A ground-state bootstrap for a spin-½ chain with YXY, XZ, ZX, YY and Z terms

Each site n ∈ ℤ has a spin ½, with Pauli matrices Xₙ, Yₙ, Zₙ, and

H = Σₙ [−YₙXₙ₊₁Yₙ₊₂ + 1.5 (XₙZₙ₊₁ + ZₙXₙ₊₁) + 0.5 YₙYₙ₊₁ − 2 Zₙ].

Without a trial state, bound ⟨YₙYₙ₊₂⟩ and the energy per site, e, in every translation-invariant ground state.

Bounds are rounded outwards (lower ones down, upper ones up). Widths and percentages come from the printed bounds.

A ground state is stationary and no local operator A can lower its energy, so ⟨[H, A]⟩ = 0 and ⟨A†[H, A]⟩ ≥ 0. Here

[H, Xₙ] = 2i(−2Yₙ + 1.5Xₙ₋₁Yₙ − 0.5Yₙ₋₁Zₙ + 1.5YₙXₙ₊₁ − 0.5ZₙYₙ₊₁ + Yₙ₋₂Xₙ₋₁Zₙ + ZₙXₙ₊₁Yₙ₊₂),
[H, Yₙ] = 2i(2Xₙ − 1.5Xₙ₋₁Xₙ + 1.5Zₙ₋₁Zₙ − 1.5XₙXₙ₊₁ + 1.5ZₙZₙ₊₁ − Yₙ₋₁ZₙYₙ₊₁),
[H, Zₙ] = 2i(0.5Yₙ₋₁Xₙ − 1.5Zₙ₋₁Yₙ + 0.5XₙYₙ₊₁ − 1.5YₙZₙ₊₁ − Yₙ₋₂Xₙ₋₁Xₙ + Yₙ₋₁YₙYₙ₊₁ − XₙXₙ₊₁Yₙ₊₂).

A semidefinite program over locally translation-invariant density matrices on four spins gives only ⟨YₙYₙ₊₂⟩ ≥ −1. Each line adds one equation, or the real part of one inequality, rescaled and with its strings translated to the origin. It was picked for its gain and brevity, from up to 12 violated ones tried at that step. Its value at the previous optimum and the program's new bound follow.
- A = 2X₂ + iY₂ − iX₁Y₂: ⟨40X₁ + 34Z₁ − 35X₁Z₂ − 10Y₁Y₂ − 25Z₁X₂ − 12X₁X₃ + 6X₁X₂Z₃ + 6X₁Z₂X₃ + 20Y₁X₂Y₃⟩ ≥ 28 (was 0.00), and now ⟨YₙYₙ₊₂⟩ ≥ −0.618.
- A = Y₁: ⟨2X₁ − 3X₁X₂ + 3Z₁Z₂ − Y₁Z₂Y₃⟩ = 0 (was 0.96), and now ⟨YₙYₙ₊₂⟩ ≥ −0.591.
- A = 2X₁ + 2iY₁ + Z₁: ⟨40X₁ + 8Z₁ + 12X₁X₂ − 39X₁Z₂ − 10Y₁Y₂ − 39Z₁X₂ + 12Z₁Z₂ + 8Y₁Y₃ + 30Y₁X₂Y₃ − 4Y₁Z₂Y₃⟩ ≥ 32 (was 29.19), and now ⟨YₙYₙ₊₂⟩ ≥ −0.575.
- A = X₁Y₂: ⟨3X₁ + Z₁ − 4X₁X₂ + 4Y₁Y₂ + 3X₁X₂X₃ − 3X₁Y₂Y₃ − 3X₁Z₂Z₃ + Y₁Z₂Y₃ − 2Y₁X₂Z₃Y₄⟩ = 0 (was 1.32), and now ⟨YₙYₙ₊₂⟩ ≥ −0.554.

Starting afresh from ⟨YₙYₙ₊₂⟩ ≤ 1:
- A = 2X₂ + iY₂ − iX₁Y₂: ⟨40X₁ + 34Z₁ − 35X₁Z₂ − 10Y₁Y₂ − 25Z₁X₂ − 12X₁X₃ + 6X₁X₂Z₃ + 6X₁Z₂X₃ + 20Y₁X₂Y₃⟩ ≥ 28 (was 0.00), and now ⟨YₙYₙ₊₂⟩ ≤ 0.941.
- A = Z₁X₂ + iZ₁Y₂: ⟨6X₁ + 8Z₁ − 3X₁Z₂ − 4Y₁Y₂ − 15Z₁X₂ + 10Y₁X₂Y₃ + 2Y₁Y₂Z₃ + 6Z₁X₂Z₃ − 4Y₁X₂Y₃Z₄⟩ ≥ 8 (was 4.18), and now ⟨YₙYₙ₊₂⟩ ≤ 0.912.
- A = Y₁X₂: ⟨3X₁ + Z₁ − 4X₁X₂ + 4Y₁Y₂ + 3X₁X₂X₃ − 3Y₁Y₂X₃ + Y₁Z₂Y₃ − 3Z₁Z₂X₃ − 2Y₁Z₂X₃Y₄⟩ = 0 (was −1.73), and now ⟨YₙYₙ₊₂⟩ ≤ 0.879.
- A = Y₁: ⟨2X₁ − 3X₁X₂ + 3Z₁Z₂ − Y₁Z₂Y₃⟩ = 0 (was 0.24), and now ⟨YₙYₙ₊₂⟩ ≤ 0.872.

Starting afresh from e ≤ 3.384:
- A = Y₁X₂ + iY₁Y₂: ⟨6X₁ + 16Z₁ − 9X₁Z₂ − 2Y₁Y₂ − 15Z₁X₂ − 8Z₁Z₂ + 6X₁Z₂Z₃ + 6Y₁X₂Y₃ + 6Z₁X₂Z₃⟩ ≥ 8 (was −38.71), and now e ≤ 0.386.
- A = Y₁ + 2Y₂ − 2iZ₁Z₂: ⟨10Z₁ − 33X₁Z₂ − 22Y₁Y₂ − 33Z₁X₂ − 18Z₁Z₃ + 13Y₁X₂Y₃⟩ ≥ 18 (was −16.34), and now e ≤ −0.101.
- A = 2X₂ + iY₂ − 2iX₁Y₂: ⟨28X₁ + 32Z₁ − 35X₁Z₂ − 8Y₁Y₂ − 19Z₁X₂ − 12X₁X₃ + 6X₁X₂Z₃ + 6X₁Z₂X₃ + 13Y₁X₂Y₃⟩ ≥ 20 (was 8.50), and now e ≤ −0.341.

The state may be averaged over complex conjugation and over the Pauli strings that commute with H, which settles many equations. With the remaining ones that fit the window (for single strings A within it), and the inequalities of all A on k adjacent spins, the bounds are as follows. Widths are those of e, relative to the estimate |e| ≈ 3.22018 from the trial state below.

spins | k | equations | ⟨YₙYₙ₊₂⟩ | e | width / |e| | time
3 | 1 | 1 | −0.749 to 0.923 | −3.346 to 0.054 | 106% | 0.08 s
4 | 2 | 6 | −0.295 to 0.300 | −3.269 to −1.338 | 60% | 0.2 s
5 | 3 | 28 | −0.081 to −0.051 | −3.22237 to −3.181 | 1.3% | 2 s
6 | 3 | 120 | −0.076 to −0.057 | −3.221 to −3.194 | 0.84% | 38 s

A matrix-product state of bond dimension 16 has ⟨YₙYₙ₊₂⟩ = −0.0679 and proves e ≤ −3.22018. On five spins:

conditions | ⟨YₙYₙ₊₂⟩
equations only | −0.758 to 0.747
equations, k = 1 | −0.369 to 0.726
equations, k = 2 | −0.113 to 0.145
equations, k = 3 | −0.081 to −0.051
e ≤ −3.22018 only | −0.099 to −0.045
equations, k = 3, e ≤ −3.22018 | −0.076 to −0.060

The interval from commutators, of width 0.030, is 1.8 times narrower than the one from the trial energy, of width 0.054. On five spins positivity alone gives e ≥ −3.22287, and commutators raise that to −3.22237, closing about 19% of its gap to −3.22018. Without a trial state, the best bounds are −0.076 ≤ ⟨YₙYₙ₊₂⟩ ≤ −0.057 and −3.221 ≤ e ≤ −3.194. They come from the first table's row for six spins. The programs' certificates are not printed.